A Landau-level droplet of ten spin-polarized fermions at L = 60 with inverse-square repulsion: bounds from smaller clusters

Ten spin-polarized fermions in the plane are restricted to one Landau level, with orbitals of angular momentum 0, 1, 2, … and total angular momentum L = 60, which leaves 164 states. A pair of relative angular momentum m (odd) has the energy V_m = 1/m, which is 1/r² in the lowest level, scaled. Bound the least interaction energy E.

Bounds are rounded outwards (lower ones down, upper ones up), the certificate's constant down, and the first term of each S(x) up. Gaps come from the printed numbers.

The energy is Σ V_m n_m, where n_m ≥ 0 is the mean number of pairs with that m, so conditions on the n_m bound it from below. The m of the 45 pairs sum to 10/2 times the part of L that isn't in the centre of mass, so Σ m n_m ≤ 10·60/2 = 300, a mean m ≤ 20/3. The optimum, on the convex hull of V_m, is n₅ = 7.5 and n₇ = 37.5, with V₅ = 0.2 and V₇ = 1/7, so E ≥ 7.5·0.2 + 37.5·(1/7) → 6.85.

The guiding-centre structure factor at wave number √x is a mean square. Averaged over directions, that says S(x) = 5 exp(x/2) + Σ n_m L_m(x) ≥ 0, with Laguerre's L_m. With the first term rounded up, that optimum has S(0.5) ≈ 6.43 + 7.5·(−0.446) + 37.5·(−0.518) ≈ −16.3. Imposing it at 19 points up to x = 5 gives 13.04, at n₁ ≈ 4.59, n₃ ≈ 19.41, n₉ ≈ 11.33, n₁₁ ≈ 4.94, n₁₇ ≈ 4.50 and n₁₉ ≈ 0.234 (rounded afterwards). The rounded certificate is V_m ≥ 0.7649 − 0.0472 m + 0.486 L_m(0.5) + 0.325 L_m(0.6) + 0.178 L_m(1.5) + 0.00174 L_m(2) for m = 1, 3, …, 59, so E ≥ 45·0.7649 − 0.0472·300 − 0.486·6.43 − 0.325·6.75 − 0.178·10.59 − 0.00174·13.6 ≥ 13.03. The unrounded certificate, which isn't printed, proves the stronger 13.04.

Clusters give another bound. Let e_k(M) be the least energy of k particles with angular momentum M. Any k of the ten have the same energy per pair as the whole, and a mean internal M ≤ 60(k − 1)/9, so the lower convex hull of e_k over all M ≤ 60 bounds that energy. Only M near the mean are listed, but the hull also takes in the others, bounded by diagonalization or by the hull for k − 1.
k = 3, mean M ≤ 40/3: for M = 9 to 18, e₃ ≥ 0.7543, 0.7543, 0.7236, 0.55, 0.55, 0.5452, 0.4305, 0.4305, 0.4269, 0.3541. The hull rests on M = 12 and 15, so E ≥ (45/3)·[(5/9)·0.55 + (4/9)·0.4305] ≥ 7.45.
k = 4, mean M ≤ 20: for M = 15 to 25, e₄ ≥ 1.817, 1.7725, 1.7541, 1.2795, 1.2795, 1.2419, 1.1829, 1.026, 1.026, 1.0003, 0.9858. The hull rests on M = 18 and 22, so E ≥ (45/6)·[(1/2)·1.2795 + (1/2)·1.026] ≥ 8.64.
k = 5, mean M ≤ 80/3: for M = 22 to 31, e₅ ≥ 2.9873, 2.9873, 2.9278, 2.4497, 2.4497, 2.3918, 2.3442, 2.2767, 1.886, 1.886. The hull rests on M = 25 and 30, so E ≥ (45/10)·[(2/3)·2.4497 + (1/3)·1.886] ≥ 10.17.

From above, the best single configuration, in the orbitals 0, 1, 3, 5, 6, 7, 8, 9, 10, 11, has n₁, n₃, …, n₁₅ ≈ 9.61, 8.63, 6.76, 5.00, 3.88, 3.32, 2.71, 2.34 and, from all its unrounded n_m, E ≤ 15.81. Diagonalization gives 8.81, 8.77, 7.33, 5.22, 3.87, 3.23, 2.76, 2.12 and E ≤ 15.19.
bound | largest matrix | E ≥ | gap/15.19 | time
pairs | 1 | 6.85 | 55% | –
pairs and S(x) | 1 | 13.04 | 14% | 50 ms
k = 3 | 27 | 7.45 | 51% | 10 ms
k = 4 | 136 | 8.64 | 43% | 30 ms
k = 5 | 748 | 10.17 | 33% | 0.5 s

For L = 57 to 62, the best of these methods, rerun at each L, put E in [13.87, 16.00], [13.57, 15.75], [13.29, 15.37], [13.04, 15.19], [12.81, 14.86], [12.57, 14.75].